Heisenberg network of five spins with a mode that stretches two bonds

With Pauli matrices X, Y, Z, and no cut-off on the quanta, whose energy is the unit,
H = h + a†a + gV(a + a†), g = 0.3,
h = 0.25(Z₁ + Z₂ + Z₃ + Z₄ + Z₅) + X₁X₂ + Y₁Y₂ + Z₁Z₂ + X₁X₄ + Y₁Y₄ + Z₁Z₄ + X₂X₃ + Y₂Y₃ + Z₂Z₃ + X₂X₅ + Y₂Y₅ + Z₂Z₅ + X₃X₄ + Y₃Y₄ + Z₃Z₄ + X₃X₅ + Y₃Y₅ + Z₃Z₅,
V = X₁X₄ + Y₁Y₄ + Z₁Z₄ + X₂X₃ + Y₂Y₃ + Z₂Z₃.
Enclose the lowest energy E.

Bounds are rounded outwards (lower ones down, upper ones up). Gaps come from the printed numbers.

h has the lowest level −8.605. With |A|² = A†A, dropping |a + gV|² leaves h − 0.09V² ≥ −11.084, where
V² = 6 − 2(X₁X₄ + Y₁Y₄ + Z₁Z₄ + X₂X₃ + Y₂Y₃ + Z₂Z₃) + 2(X₁X₂X₃X₄ + X₁Y₂Y₃X₄ + X₁Z₂Z₃X₄ + Y₁X₂X₃Y₄ + Y₁Y₂Y₃Y₄ + Y₁Z₂Z₃Y₄ + Z₁X₂X₃Z₄ + Z₁Y₂Y₃Z₄ + Z₁Z₂Z₃Z₄).
The bound ignores the commutators
C = [h, V] = −2i(X₁Y₂Z₃ − X₁Z₂Y₃ − Y₁X₂Z₃ + Y₁Z₂X₃ + Z₁X₂Y₃ − Z₁Y₂X₃ − X₁Y₂Z₄ + X₁Z₂Y₄ + Y₁X₂Z₄ − Y₁Z₂X₄ − Z₁X₂Y₄ + Z₁Y₂X₄ + X₁Y₃Z₄ − X₁Z₃Y₄ − Y₁X₃Z₄ + Y₁Z₃X₄ + Z₁X₃Y₄ − Z₁Y₃X₄ − X₂Y₃Z₄ + X₂Z₃Y₄ + Y₂X₃Z₄ − Y₂Z₃X₄ − Z₂X₃Y₄ + Z₂Y₃X₄),
D = [V, C] = −16(X₁X₂ + Y₁Y₂ + Z₁Z₂ − X₁X₃ − Y₁Y₃ − Z₁Z₃ − X₂X₄ − Y₂Y₄ − Z₂Z₄ + X₃X₄ + Y₃Y₄ + Z₃Z₄) + 16(X₁X₂Y₃Y₄ + X₁X₂Z₃Z₄ − X₁Y₂X₃Y₄ − X₁Z₂X₃Z₄ − Y₁X₂Y₃X₄ + Y₁Y₂X₃X₄ + Y₁Y₂Z₃Z₄ − Y₁Z₂Y₃Z₄ − Z₁X₂Z₃X₄ − Z₁Y₂Z₃Y₄ + Z₁Z₂X₃X₄ + Z₁Z₂Y₃Y₄),
C†C = 96 − 32(X₁X₂ + Y₁Y₂ + Z₁Z₂ + X₁X₃ + Y₁Y₃ + Z₁Z₃ + X₁X₄ + Y₁Y₄ + Z₁Z₄ + X₂X₃ + Y₂Y₃ + Z₂Z₃ + X₂X₄ + Y₂Y₄ + Z₂Z₄ + X₃X₄ + Y₃Y₄ + Z₃Z₄) + 96(X₁X₂X₃X₄ + Y₁Y₂Y₃Y₄ + Z₁Z₂Z₃Z₄) + 32(X₁X₂Y₃Y₄ + X₁X₂Z₃Z₄ + X₁Y₂X₃Y₄ + X₁Y₂Y₃X₄ + X₁Z₂X₃Z₄ + X₁Z₂Z₃X₄ + Y₁X₂X₃Y₄ + Y₁X₂Y₃X₄ + Y₁Y₂X₃X₄ + Y₁Y₂Z₃Z₄ + Y₁Z₂Y₃Z₄ + Y₁Z₂Z₃Y₄ + Z₁X₂X₃Z₄ + Z₁X₂Z₃X₄ + Z₁Y₂Y₃Z₄ + Z₁Y₂Z₃Y₄ + Z₁Z₂X₃X₄ + Z₁Z₂Y₃Y₄).

Eigenstates have ⟨[H, Va]⟩ = ⟨(C − V)a − gV²⟩ = 0. Adding cg times this and its adjoint turns the square into |a + g(1 − c)V − gcC|², and leaves h − g²[(1 + c²)V² − c(1 − c)D + c²C†C]. Its lowest level, a lower bound on E for any c, is at least −10.828 at c = 0.02, −10.731 at 0.03, −10.601 at 0.05, −10.652 at 0.1 and −11.256 at 0.15 (near the best of eleven values tried, 20 ms in all). For c = 0.05 the operator is
h − 0.090225V² + 0.004275D − 0.000225C†C = −0.56295 + 0.25(Z₁ + Z₂ + Z₃ + Z₄ + Z₅) + 0.9388(X₁X₂ + Y₁Y₂ + Z₁Z₂ + X₃X₄ + Y₃Y₄ + Z₃Z₄) + 0.0756(X₁X₃ + Y₁Y₃ + Z₁Z₃ + X₂X₄ + Y₂Y₄ + Z₂Z₄) + 1.18765(X₁X₄ + Y₁Y₄ + Z₁Z₄ + X₂X₃ + Y₂Y₃ + Z₂Z₃) + X₂X₅ + Y₂Y₅ + Z₂Z₅ + X₃X₅ + Y₃Y₅ + Z₃Z₅ − 0.20205(X₁X₂X₃X₄ + Y₁Y₂Y₃Y₄ + Z₁Z₂Z₃Z₄) + 0.0612(X₁X₂Y₃Y₄ + X₁X₂Z₃Z₄ + Y₁Y₂X₃X₄ + Y₁Y₂Z₃Z₄ + Z₁Z₂X₃X₄ + Z₁Z₂Y₃Y₄) − 0.0756(X₁Y₂X₃Y₄ + X₁Z₂X₃Z₄ + Y₁X₂Y₃X₄ + Y₁Z₂Y₃Z₄ + Z₁X₂Z₃X₄ + Z₁Y₂Z₃Y₄) − 0.18765(X₁Y₂Y₃X₄ + X₁Z₂Z₃X₄ + Y₁X₂X₃Y₄ + Y₁Z₂Z₃Y₄ + Z₁X₂X₃Z₄ + Z₁Y₂Y₃Z₄).

The adiabatic bound works with the coordinate q = (a + a†)/2 instead. The zero-point energy of an oscillator of frequency κ gives a†a ≥ (1 − κ²)q² − (1 − κ)/2, and what is left can be minimized at each q. The lowest level of h + 0.6qV is concave in q, so it lies above its chords, and its slope is at most 3.6 in size. At q = −2.4, −2, …, 2.4 it is at least −8.56, −8.209, −7.92, −7.735, −7.732, −8.004, −8.605, −9.487, −10.558, −11.746, −13.007, −14.313, −15.651. With κ = 0.1 the worst piece is −7.783 − 3.265q + 0.99q² − 0.45, at q ≈ 1.649, so E ≥ −10.925. A finer and wider grid gives −10.923 at κ = 0.1, and a coherent state at q = 1.6 gives E ≤ −10.446.

Ritz gives −9.355 with 1 quantum, −9.809 with 2, −10.270 with 4, −10.4755 with 8 and −10.4834669 with 16. From below, E ≥ x if every 32×32 pivot Fₙ = h + n − x − (n + 1)g²VFₙ₊₁⁻¹V is positive, where a completed square shows Fₙ ≥ n/2 for large n. With that and Ritz at 30 quanta, E is in [−10.4834672, −10.4834671] (80 ms). Relative to the shift from h's level (≈ 1.88) the gaps are 32% (square), 6.3% (commutator) and 23% (adiabatic).

uncertified means | h | V² | D | C†C
lowest level at c = 0 | −8.39 | 29.91 | 165.15 | 753.34
at c = 0.05 | −8.17 | 31.74 | 141.94 | 756.62
Ritz state, with ⟨a†a⟩ ≈ 2.5 | −7.89 | 33.13 | 120.37 | 763.95

As g varies, with the lower bounds on the left:
g | square | commutator (c) | adiabatic (κ) | E | coherent state
0.075 | −8.745 | −8.690 (0.1) | −8.876 (0.75) | [−8.676, −8.675] | −8.663
0.15 | −9.178 | −8.972 (0.1) | −9.252 (0.45) | [−8.923, −8.922] | −8.884
0.225 | −9.942 | −9.558 (0.1) | −9.869 (0.2) | [−9.471, −9.470] | −9.419
0.3 | −11.084 | −10.601 (0.05) | −10.923 (0.1) | [−10.484, −10.483] | −10.446
0.45 | −14.642 | −14.126 (0.05) | −14.547 (0.05) | [−14.068, −14.067] | −14.054
0.6 | −19.971 | −19.557 (0.03) | −20.022 (0) | [−19.527, −19.526] | −19.518